Electrons at fillings 2/9, 3/8 and 4/5 of a Landau level that is 90% n = 1 and 10% n = 0, above a metal gate

Spin-polarized electrons on the infinite plane are confined to a Landau level that is 90% n = 1 and 10% n = 0, with ν particles per flux quantum. Lengths are in magnetic lengths ℓ, and energies in e²/ℓ. A metal plane at distance 6 gives each charge an opposite image. The pair potential is v(r) = 1/r − 1/√(r² + 144), with transform v̂(k) = 2π(1 − exp(−12k))/k. The level's form factor is F = 1 − (9/20)x, with x = k². We bound ε, the least interaction energy per particle less the uniform mean field, in this projected model.

Bounds are rounded outwards: lower ones and their terms down, and upper ones (the trial states' energies) up. Gaps and percentages come from the printed numbers.

The guiding centres Rⱼ have a structure factor s = ⟨|Σⱼ exp(ik·Rⱼ)|²⟩/N ≥ 0, averaged over angles and without the mean density's peak. Write x = k² and [f] = ∫s f exp(−x/2) dx. A particle has on average aₘ = 2ν − 2(−1)ᵐ + [Lₘ] ≥ 0 partners of relative angular momentum m, with Laguerre's Lₘ(x). The statistics make aₘ = 0 for even m. Pairs of holes can't be negative in number either, so aₘ ≥ 8 − 4/ν for odd m. With U = (1 − (9/20)x)² v̂/(4π), ε = ε₀ + [U]/2, where ε₀ = −½∫U exp(−x/2) dx = −0.40247, rounded down. Since s ≥ 0, any W ≤ U has [W] ≤ [U]. A certificate is a W whose moment the constraints bound from below. Interval arithmetic proves each inequality for all x > 0.

Those are the pair constraints. For three-fermion operators O, ⟨O†O + OO†⟩ ≥ 0 gives matrix conditions on the same unknowns. T2 is for a pair with odd m and a hole with angular momentum j about it, up to some m + j. Its diagonal is aₘ/4 + [ψ] ≥ 1, where ψ = 2(i!/(i + l)!) xˡ Lᵢ⁽ˡ⁾(x)² exp(−x/2), i = min(m, j) and l = |m − j|. T1 is for three particles, up to some total angular momentum, and starts with 3a₁ + a₃ ≥ 16 − 16/(3ν).

ν = 2/9.
W = 0.163L₀ + 0.058L₁ + 0.097L₂ + 0.018L₃ = 0.336 − 0.306x + 0.151x²/2 − 0.018x³/6 ≤ U

x | 0.5 | 1 | 1.9 | 4 | 7.7 | 10 | 15
U | 0.4246 | 0.1512 | 0.0076 | 0.1600 | 1.095 | 1.937 | 4.268
W | 0.2015 | 0.1025 | 0.0066 | 0.1280 | 1.087 | 1.826 | 2.609

So [W] = 0.368 − 0.672ν + 0.058a₁ + 0.018a₃, and ε ≥ −0.40247 + 0.10933 = −0.29314.

ν = 3/8. Use T2 for m = 1 and j = 2, with ψ = x(2 − x)² exp(−x/2). The optimum with pair constraints alone violates it, with a₁/4 + [ψ] = 0.726.
W = 0.0988L₀ + 0.023875L₁ + 0.0726L₂ + 0.0063L₃ + 0.0199ψ = 0.201575 − 0.187975x + 0.0915x²/2 − 0.0063x³/6 + 0.0199ψ ≤ U

x | 0.5 | 1 | 2.5 | 4 | 6.9 | 9.6 | 15
U | 0.4246 | 0.1512 | 0.0049 | 0.1600 | 0.8434 | 1.779 | 4.268
W | 0.1363 | 0.0704 | 0.0047 | 0.1576 | 0.8424 | 1.775 | 4.160

So [W] = 0.16236875 + 0.0199(a₁/4 + [ψ] − 1) + 0.0063(3a₁ + a₃ − 16/9), and ε ≥ −0.40247 + 0.08118 = −0.32129.

ν = 4/5.
W = 0.173L₀ + 0.065L₁ + 0.1L₂ + 0.019L₃ = 0.357 − 0.322x + 0.157x²/2 − 0.019x³/6 ≤ U

x | 0.5 | 1 | 1.8 | 4 | 7.6 | 10 | 15
U | 0.4246 | 0.1512 | 0.0135 | 0.1600 | 1.062 | 1.937 | 4.268
W | 0.2152 | 0.1103 | 0.0133 | 0.1223 | 1.054 | 1.820 | 2.502

So [W] = 0.0588 + 0.065(a₁ − 3) + 0.019(a₃ − 3), and ε ≥ −0.40247 + 0.02940 = −0.37307.

Upper bounds come from Hartree–Fock states. Uniform occupation gives νε₀, and each density wave adds its direct energy less its exchange.

State | ν = 2/9 | ν = 3/8 | ν = 4/5
uniform occupation | −0.0894 | −0.1509 | −0.3219
stripes | −0.2251 (period 5.1) | −0.2729 (period 4.7) | −0.3557 (period 5.3)
triangular Wigner crystal | −0.2591 | −0.2859 | −0.3647 (of holes)
triangular crystal of 2-particle bubbles | −0.2039 | −0.2786 | −0.3484 (of holes)
triangular crystal of 3-particle bubbles | – | −0.2503 | –

Optimized lower bounds follow, first from the pair constraints up to a given m, and last with one group of them left out.

Constraints | ν = 2/9 | ν = 3/8 | ν = 4/5 | Time
s ≥ 0 alone | −0.4025 | −0.4025 | −0.4025 | –
m ≤ 1 | −0.4025 | −0.4025 | −0.4025 | 0.03 s
m ≤ 3 | −0.2917 | −0.3283 | −0.3729 | 0.04 s
m ≤ 5 | −0.2831 | −0.3270 | −0.3700 | 0.05 s
m ≤ 7 | −0.2825 | −0.3270 | −0.3696 | 0.06 s
m ≤ 11 | −0.2822 | −0.3254 | −0.3696 | 0.1 s
m ≤ 15 | −0.2820 | −0.3250 | −0.3695 | 0.1 s
m ≤ 19 | −0.2818 | −0.3249 | −0.3694 | 0.2 s
pairs and T1 to 15 | −0.2818 | −0.3213 | −0.3694 | 0.3 s
pairs and T2 to 4 | −0.2818 | −0.3223 | −0.3694 | 0.2 s
pairs and T2 to 10 | −0.2809 | −0.3124 | −0.3693 | 0.6 s
pairs and T1 to 15 and T2 to 16 | −0.2780 | −0.3100 | −0.3689 | 1.4 s
m ≤ 19 without the statistics' zeros | −0.2821 | −0.3276 | −0.3695 | –
m ≤ 19 without aₘ ≥ 0 | −0.3062 | −0.3251 | −0.3694 | –
m ≤ 19 without hole pairs | – | – | −0.3778 | –

With gaps relative to the best trial state's gain over uniform occupation:
At ν = 2/9, −0.2780 ≤ ε ≤ −0.2591 (11%); T1 and T2 close 17% of the gap that pairs leave.
At ν = 3/8, −0.3100 ≤ ε ≤ −0.2859 (18%); T1 and T2 close 38% of the gap that pairs leave.
At ν = 4/5, −0.3689 ≤ ε ≤ −0.3647 (9.8%); T1 and T2 close 11% of the gap that pairs leave.

The first amplitudes at the relaxations' optima are uncertified, and 0 means under 0.0005.

m | 1 | 3 | 5 | 7
pseudopotential Vₘ | 0.360 | 0.232 | 0.154 | 0.118
ν = 2/9: aₘ with pair constraints | 0 | 0 | 0 | 3.39
with T1 and T2 | 0 | 0 | 1.15 | 0.92
in the best trial state | 0.03 | 0.31 | 1.03 | 1.64
ν = 3/8: aₘ with pair constraints | 0.45 | 0 | 5.14 | 1.51
with T1 and T2 | 0.30 | 1.48 | 2.57 | 1.52
in the best trial state | 0.46 | 1.80 | 2.13 | 1.34
ν = 4/5: aₘ with pair constraints | 3.00 | 3.00 | 3.00 | 3.21
with T1 and T2 | 3.00 | 3.00 | 3.08 | 3.30
in the best trial state | 3.00 | 3.04 | 3.18 | 3.35